Temple and Schur bounds for Cu₄ as a butterfly

All 4 sites are Cu²⁺ (s = 1/2). H = Σ J Sᵢ·Sⱼ over 5 bonds (model values, cm⁻¹):
J = 130 on 2–3
J = 100 on 1–3, 2–4
J = 70 on 1–4
J = −10 on 1–2
Bound E(S), the lowest energy of total spin S, and find the ground state's spin.

Bounds are rounded outwards (lower ones down, upper ones up), and the terms of Schur's sum are rounded up. Errors and differences come from the printed numbers.

With S(…) summing spins, H is H₀ = −10 S₁·S₂ + 100 S(1,2)·S(3,4) plus V = −30 S₁·S₄ + 30 S₂·S₃. If S(1,2) and S(3,4) have spins a and b, H₀ has Kambe's levels ε = −55 a(a+1) − 50 b(b+1) + 50 S(S+1) + 7.5. Piece by piece,
  −30 S₁·S₄ ≥ −30×(1/2)×(1/2) = −7.5
  30 S₂·S₃ ≥ −30×(1/2)×(1/2 + 1) = −22.5
So V ≥ −7.5 − 22.5 = −30.

By Weyl, a sector's nth level is at least its nth ε − 30; ρ is this bound for n = 2. Its first Kambe state has ⟨H⟩ = η ≥ E, where each bond of V adds J × projection factors × the dot product of the groups it joins. V's squared elements w to other states follow from 6j symbols, and only nonzero ones are listed. Temple gives E ≥ η − Σw/(ρ − η) if η < ρ. The Schur complement gives E ≥ L if L < ρ and Σ w/(ε − 30 − L) ≤ η − L.

S = 1, 3 multiplets: (a, b) = (1, 1) at ε = −102.5, (1, 0) at −2.5, (0, 1) at 7.5.
  η = −102.5 − 30×(1/2)×(1/2)×(−1) + 30×(1/2)×(1/2)×(−1) = −102.5, and ρ = −32.5.
  To (1, 0) at −2.5: w = (−30 − 30)²×1/8 = 450
  To (0, 1) at 7.5: w = (−30 − 30)²×1/8 = 450
  Temple: E ≥ −102.5 − 900/70 ≥ −115.36.
  Schur: L = −113.06 works, as 450/80.56 + 450/90.56 ≤ 5.586 + 4.97 = 10.556 ≤ 10.56.

S = 0, 2 multiplets: (a, b) = (1, 1) at ε = −202.5, (0, 0) at 7.5.
  η = −202.5 − 30×(1/2)×(1/2)×(−2) + 30×(1/2)×(1/2)×(−2) = −202.5, and ρ = −22.5.
  Every w vanishes, so E = η.

Diagonalization certifies −110.482 ≤ E(1) ≤ −110.481. Errors from that upper end, relative to η − E ≈ −102.5 + 110.481 = 7.981, with Schur and Ritz keeping the lowest Kambe states exactly:
  Weyl: ≥ −132.5 (276%)
  Temple: ≥ −115.36 (61%)
  1 state: ≥ −113.06 (32%), ≤ −102.5 (100%)
  2 states: ≥ −111.67 (15%), ≤ −106.81 (46%)
Second-order perturbation theory, −102.5 − 450/100 − 450/110 ≈ −111.09, is too low by 7.6% of η − E.

For other spins Weyl gives E(2) ≥ 67.5 from (1, 1). So S = 0 is lowest, by between −110.482 + 202.5 = 92.018 and −110.481 + 202.5 = 92.019 cm⁻¹.